Effective mass along ∇z from the ground state's density, in a body-centred tetragonal lattice with space group I4₁/amd

In the infinite continuum, H = −∇² + (∇²√ρ)/√ρ has ground state √ρ, where

ρ = 1 − 0.5 C₁
C₁ = cos x cos z − sin y sin z

The coordinates are the phases of the reciprocal basis vectors, in which ∇² = ∂x² + ∂y² + 0.25∂z². For small k along ∇z the lowest band is φ|k|². Bound φ = m/m*, which is also a mean-field condensate's superfluid fraction at this density.

Bounds are rounded outwards (lower ones down, upper ones up). Percentages come from the printed numbers.

For periodic u, the state √ρ exp(iκ(z + u)) has energy κ²J, where J = ⟨ρ|∇(z + u)|²⟩ is a mean over the cell. The best u is exact to order κ², so φ = min J/0.25. Subdividing the cell proves 0.29 ≤ ρ ≤ 1.71, so φ ≥ 0.29. By Cauchy–Schwarz, any conserved current also gives a lower bound. A uniform one gives φ ≥ 1/⟨1/ρ⟩ ≥ 0.85, and straight streamlines (Leggett) the mean of each line's harmonic mean, φ ≥ 0.86. At fixed z, ρ averages to 1, so no u(z) improves on φ ≤ 1.

Any u has a residual r = ∇·ρ∇(z + u), and correcting it would lower J by exactly ⟨r (−∇·ρ∇)⁻¹ r⟩. Replacing ρ there by its extremes puts the minimum between J − R/0.29 and J − R/1.71, where R = ⟨r (−∇²)⁻¹ r⟩. These three waves are needed, with −∇²f = tf:

wave | t | mean square
f₁ = cos x sin z + sin y cos z | 1.25 | 1/2
f₂ = cos x sin y cos 2z | 3 | 1/8
f₃ = cos 2x sin 2z + cos 2y sin 2z | 5 | 1/2

∇z·∇C₁ = −0.25 f₁. So u = 0 has r = 0.125 f₁ and R = 0.125²×(1/2)/1.25 ≈ 0.006250, giving 0.913 ≤ φ ≤ 0.986. Next vary u in f₁.

−∇·(C₁∇f₁) = (3/2) f₂ + (5/8) f₃

With coefficient c₁, J = 0.25 − 0.125 c₁ + 0.625 c₁². Near its minimum, u = 0.1 f₁ has J ≈ 0.24375 and
r = 0.075 f₂ + 0.03125 f₃.
Then R ≈ 0.000332 (71% from f₂ and the rest from f₃), so 0.9704 ≤ φ ≤ 0.9743. The best u has the symmetry of ∇z·∇ρ, and all such waves up to a cutoff give:

symmetrized waves in u | J/0.25 ≤ | φ ≥ | φ ≤ | width/(1 − φ) | time
1 with t ≤ 1.25 | 0.9751 | 0.9704 | 0.9743 | 15% | 5 ms
3 with t ≤ 3.25 | 0.9740 | 0.9724 | 0.9738 | 5.3% | 1 ms
8 with t ≤ 7.25 | 0.973488 | 0.973401 | 0.973474 | 0.28% | 11 ms
19 with t ≤ 13.25 | 0.973464 | 0.973450 | 0.973462 | 0.045% | 8 ms
43 with t ≤ 25.25 | 0.97345879 | 0.97345853 | 0.97345875 | 0.00083% | 9 ms

So 1.02726489 ≤ m*/m ≤ 1.02726513. Second order in ρ − 1 gives 1 − 0.006250/0.25, which is provably too high, by about 5.8% of 1 − φ. Along ∇x, φ lies in [0.9465, 0.9466], so that direction is heavier.

Changing the modulation gives:

ρ | second order | certified φ
1 − 0.25 C₁ | 0.9938 | [0.9936, 0.9937]